Particular solutions in a convex pentagon

The vertices are A(0, 0), B(1, 0), C(3, 1), D(3, 2) and E(0, 1), anticlockwise. Enclose the lowest eigenvalues of the continuum −∇² with hard walls.

Bounds are rounded outwards (lower ones down, upper ones up), and the relative error ε is rounded up.

In polar coordinates about a corner, with θ = 0 on the next side and continuous across the polygon, write [ν] = J_ν(2.9r) sin νθ. If ν is a multiple of 180°/angle, this vanishes on both adjacent sides. The sum u of the terms below solves −∇²u = 2.9²u exactly, and is fitted to be small on the walls. Every fit starts from an accurate finite-element estimate of the level.

corner | angle | terms | r, θ at (1.2, 0.8) | value there
A | 90° | 0.43[2] + 0.01[4] | 1.442, 33.7° | 0.1274
B | 153.43° | 1.04[1.173] + 0.53[2.346] + 0.15[3.519] + 0.8[4.693] − 0.37[5.866] | 0.8246, 49.4° | 0.6266
C | 116.57° | −0.02[1.544] − 1.28[4.633] | 1.811, 96.3° | −0.4351
D | 71.57° | −0.12[2.515] + 0.5[5.030] | 2.163, 15.3° | 0.1914
E | 108.43° | 0.77[1.660] − 0.61[3.320] + 1.25[4.980] | 1.217, 80.5° | 0.4922

side | u at its midpoint, corner by corner | proved bound on its size along the side
AB | −0.0647 − 0.0583 + 0.1271 = 0.0041 | 0.014
BC | −0.0453 − 0.0472 + 0.0783 = −0.0142 | 0.020
CD | 0.0827 − 0.0251 − 0.0559 = 0.0017 | 0.018
DE | −0.116 − 0.038 + 0.160 = 0.006 | 0.024
EA | −0.0634 + 0.1428 − 0.0694 = 0.0100 | 0.012

On the disc of radius 0.55 about (1.2, 0.8), the angular mean of u is 1.0025 J₀(2.9r), whose square integrates to 1.0025²π×0.55²(J₀² + J₁²), with J₀ = 0.4583 and J₁ = 0.5694 at the rim. So ‖u‖ ≥ 0.714. Then ε = (wall maximum)√area/‖u‖ ≤ 0.024√3.5/0.714 ≤ 0.063, and Moler–Payne puts a level between 2.9²/(1 ± ε), in [7.91, 8.98]. It is λ₁, since finite elements prove λ₂ ≥ 12.0. Longer sums, with the wavenumber refitted, give:

terms | relative error ε | lower | upper | time
16 | 0.037 | 8.14 | 8.78 | 0.2 s
24 | 0.0011 | 8.445 | 8.464 | 0.3 s
32 | 2.6×10⁻⁵ | 8.45413 | 8.45458 | 0.4 s
40 | 7.9×10⁻⁶ | 8.45429 | 8.45443 | 0.5 s
48 | 3.5×10⁻⁷ | 8.4543542 | 8.4543602 | 0.6 s

With one corner left out and all 32 terms placed at the others, ε is 0.048 without B (ν = 1.173), 0.011 without E (ν = 1.660), 0.0061 without C (ν = 1.544), 0.00032 without D (ν = 2.515) and 0.00015 without A (ν = 2).

Higher levels are enclosed in the same way, and numbered by finite-element bounds on their neighbours.

level | the one before ≤ | the next ≥ | ε, 48 terms | enclosure
2 | 8.46 | 17.0 | 1.1×10⁻⁶ | 12.098973 to 12.099000
3 | 12.1 | 23.7 | 4.1×10⁻⁶ | 17.23837 to 17.23852
4 | 17.3 | 28.9 | 5.1×10⁻⁶ | 24.15498 to 24.15524